SU(4) electrons at fillings 1/2, 9/10 and 5/2 of a Landau level that is 90% n = 1 and 10% n = 0, with Rytova–Keldysh screening

Electrons with four degenerate flavours on the infinite plane are confined to a Landau level that is 90% n = 1 and 10% n = 0, with ν particles per flux quantum. Lengths are in magnetic lengths ℓ, and energies in e²/ℓ. The sheet is polarizable, with screening length 0.4. The pair potential is v(r) = ∫₀^∞ exp(−z) dz/√(r² + 0.16z²), with transform v̂(k) = 2π/(k(1 + 0.4k)). The level's form factor is F = 1 − (9/20)x, with x = k². We bound ε, the least interaction energy per particle less the uniform mean field, over all flavour states, in this projected model.

Bounds are rounded outwards: lower ones and their terms down, and upper ones (the trial states' energies) up. Gaps and percentages come from the printed numbers.

The guiding centres Rⱼ have a structure factor s = ⟨|Σⱼ exp(ik·Rⱼ)|²⟩/N ≥ 0, averaged over angles and without the mean density's peak. Write x = k² and [f] = ∫s f exp(−x/2) dx. A particle has on average aₘ = 2ν − 2(−1)ᵐ + [Lₘ] ≥ 0 partners of relative angular momentum m, with Laguerre's Lₘ(x). Swapping a pair's flavours gives −(−1)ᵐ, so the SU(4) generators' structure factor, also nonnegative, has moments [Lₘ]′ = 15/2 − (5/4)aₘ for even m and −15/2 + (3/4)aₘ for odd m. Pairs of holes can't be negative in number either, so aₘ ≥ 20 − 40/ν for odd m and 12 − 24/ν for even m. With U = (1 − (9/20)x)² v̂/(4π), ε = ε₀ + [U]/2, where ε₀ = −½∫U exp(−x/2) dx = −0.34625, rounded down. Since s ≥ 0, any W ≤ U has [W] ≤ [U], and any Y ≥ 0 has [Y] ≥ 0. A certificate is a W whose moment the constraints bound from below. Interval arithmetic proves each inequality for all x > 0.

ν = 1/2.
W = 0.030675L₀ + 0.0332L₂ + 0.0046L₃ = 0.068475 − 0.0802x + 0.047x²/2 − 0.0046x³/6 ≤ U
Y = 0.0001L₀ ≥ 0

x | 0.5 | 1 | 2.6 | 4 | 7 | 11.1 | 15
U | 0.3311 | 0.1080 | 0.0054 | 0.0889 | 0.4244 | 1.027 | 1.674
W | 0.0342 | 0.0110 | 0.0053 | 0.0746 | 0.3956 | 1.025 | 1.565
Y | 0.0001 | 0.0001 | 0.0001 | 0.0001 | 0.0001 | 0.0001 | 0.0001

So [W] − [Y]′ = 0.1178 − 0.13695ν + 0.0308a₀ + 0.0332a₂ + 0.0046a₃, and ε ≥ −0.34625 + 0.02466 = −0.32159.

ν = 9/10.
W = 0.019386L₀ + 0.02024L₂ + 0.000201L₅ = 0.039827 − 0.041485x + 0.02225x²/2 − 0.00201x³/6 + 0.001005x⁴/24 − 0.000201x⁵/120 ≤ U

x | 0.5 | 1 | 2.2 | 2.3 | 4 | 8.8 | 16.8
U | 0.3311 | 0.1080 | 0.00002 | 0.0003 | 0.0889 | 0.6754 | 1.989
W | 0.0218 | 0.0092 | −0.0003 | 0.0003 | 0.0395 | 0.4707 | 1.988

So [W] = 0.07885 − 0.079654ν + 0.019386a₀ + 0.02024a₂ + 0.000201a₅, and ε ≥ −0.34625 + 0.00358 = −0.34267.

ν = 5/2. No short certificate was found that gains much.

Upper bounds come from Hartree–Fock states with full flavours and one partly filled. Uniform occupation f of a flavour gives its particles fε₀.

State | ν = 1/2 | ν = 9/10 | ν = 5/2
uniform occupation | −0.1731 | −0.3116 | −0.3116
stripes | −0.2836 (period 4.8) | −0.3273 (period 6.9) | −0.3337 (period 4.8)
triangular Wigner crystal | −0.2851 | −0.3311 (of holes) | −0.3340
triangular crystal of 2-particle bubbles | −0.2889 | −0.3198 (of holes) | −0.3347
triangular crystal of 3-particle bubbles | −0.2820 | – | −0.3333

Optimized lower bounds follow, first from the pair constraints up to a given m, and last with one group of them left out.

Constraints | ν = 1/2 | ν = 9/10 | ν = 5/2 | Time
s ≥ 0 alone | −0.3463 | −0.3463 | −0.3463 | –
m ≤ 1 | −0.3463 | −0.3463 | −0.3463 | 0.04 s
m ≤ 3 | −0.3212 | −0.3443 | −0.3463 | 0.05 s
m ≤ 5 | −0.3212 | −0.3427 | −0.3463 | 0.05 s
m ≤ 7 | −0.3211 | −0.3427 | −0.3463 | 0.1 s
m ≤ 11 | −0.3210 | −0.3427 | −0.3463 | 0.1 s
m ≤ 15 | −0.3210 | −0.3427 | −0.3463 | 0.2 s
m ≤ 19 | −0.3210 | −0.3427 | −0.3463 | 0.3 s
m ≤ 19 without aₘ ≥ 0 | −0.3463 | −0.3463 | −0.3463 | –
m ≤ 19 without the flavour channel | −0.3210 | −0.3427 | −0.3463 | –
m ≤ 19 without hole pairs | – | – | −0.3463 | –

With gaps relative to the best trial energy:
At ν = 1/2, −0.3210 ≤ ε ≤ −0.2889 (11%); at maximal polarization, the pair constraints of the one partly filled flavour give ε ≥ −0.3183.
At ν = 9/10, −0.34267 ≤ ε ≤ −0.3311 (3.5%); at maximal polarization, the pair constraints of the one partly filled flavour give ε ≥ −0.3318.
At ν = 5/2, −0.3463 ≤ ε ≤ −0.3347 (3.5%); at maximal polarization, the pair constraints of the one partly filled flavour give ε ≥ −0.3407.

The first amplitudes at the relaxations' optima are uncertified, and 0 means under 0.0005. They're left out for ν = 5/2.

m | 0 | 1 | 2 | 3 | 4 | 5 | 6 | 7
pseudopotential Vₘ | 0.542 | 0.412 | 0.380 | 0.299 | 0.256 | 0.228 | 0.207 | 0.191
ν = 1/2: aₘ with pair constraints | 0 | 1.06 | 0 | 0 | 2.34 | 4.31 | 0 | 0
in the best trial state | 0 | 1.45 | 0 | 1.64 | 0 | 2.28 | 0 | 2.47
ν = 9/10: aₘ with pair constraints | 0 | 3.49 | 0 | 2.33 | 3.24 | 0 | 1.38 | 5.55
in the best trial state | 0 | 3.56 | 0 | 3.56 | 0 | 3.56 | 0 | 3.56